Inner projections for two particles on a sphere, with softened dipolar repulsion

Two spin-½ fermions on the surface of a sphere in ℝ³ have H = −½(∇₁² + ∇₂²) + V, with V = 5/(1 + r³) along the chord r, for unit radius. E is the lowest level of symmetry ¹D°, whose states are functions of r times (x₁y₂ − x₂y₁)(z₁ − z₂) + (x₁z₂ − x₂z₁)(y₁ − y₂).

Bounds are rounded outwards (lower ones down, upper ones up). Gaps come from the printed numbers.

Write the state as f(r) times the free state with orbital momenta 1 and 2. On f, H = 4 + K + V, and means ⟨…⟩ have the weight r⁵(4 − r²) on [0, 2]. Here Krᵏ = ¼k(k + 8) rᵏ − k(k + 4) rᵏ⁻², so Kr² = −12 + 5r² and Kr³ = −21r + (33/4)r³. Its levels are 0, 5, 12, … ⟨Krᵏ⟩ = 0 and ⟨r⟩ = 32/21 give ⟨r²⟩ = 12/5, ⟨r³⟩ = 128/33, ⟨r⁴⟩ = 32/5, ⟨r⁵⟩ = 1536/143, ⟨r⁶⟩ = 128/7, ⟨r⁷⟩ = 2048/65, ⟨r⁸⟩ = 384/7 and ⟨r⁹⟩ = 8192/85.

Schwarz's inequality gives V ≥ |g⟩⟨g|/⟨g²/V⟩ for any g. Choosing g = (K − ε)f makes this weaker repulsion solvable: it lifts as many of K's levels above ε as the quadratic form G = ⟨fg⟩ + ⟨g²/V⟩ has negative directions. Try f = 1, with Kf = 0 and 1/V = (1 + r³)/5:
⟨(1 + r³)f²⟩ = ⟨1 + r³⟩ = 1 + 128/33 = 161/33.
So G = (161/165)ε² − ε, negative from 0 to 1.025. Hence E − 4 ≥ 1.024.

At ε = 1.163, one level must be lifted:
f = 1 + 0.42r² − 0.093r³
g = −6.203 + 1.953r + 1.61154r² − 0.659091r³
⟨fg⟩ ≈ ⟨−6.203 + 1.953r − 0.99372r² + 0.738048r³ + 0.4952178r⁴ − 0.42669144r⁵ + 0.061295463r⁶⟩ ≈ −3.04217
⟨g²/V⟩ ≈ ⟨7.6954418 − 4.8457836r − 3.2357112r² + 10.589713r³ − 4.8412533r⁴ − 3.6605719r⁵ + 2.9811518r⁶ + 0.0045303451r⁷ − 0.4248606r⁸ + 0.086880189r⁹⟩ ≈ 3.03956.
G ≈ −0.00261 < 0, so E − 4 ≥ 1.163. Bazley's projection on 1, 2, 4, 8 and 16 of K's eigenfunctions gives 1.024, 1.153, 1.164084, 1.16409786 and 1.164098134.

Building f from the first n of 1, r², r³, …, with Rayleigh–Ritz in the same, encloses E − 4. Gaps are relative to V's shift of this level, about 1.16.
n | lower | upper | gap | time
2 | 1.153 | 1.166 | 1.1% | 10 ms
3 | 1.16396 | 1.16411 | 0.013% | 10 ms
4 | 1.164048 | 1.164102 | 0.0047% | 20 ms
6 | 1.16409788 | 1.16409815 | 2.3×10⁻⁵% | 30 ms
8 | 1.164098106 | 1.164098135 | 2.5×10⁻⁶% | 40 ms
So, with Bazley's lower bound, 5.164098134 ≤ E ≤ 5.164098135.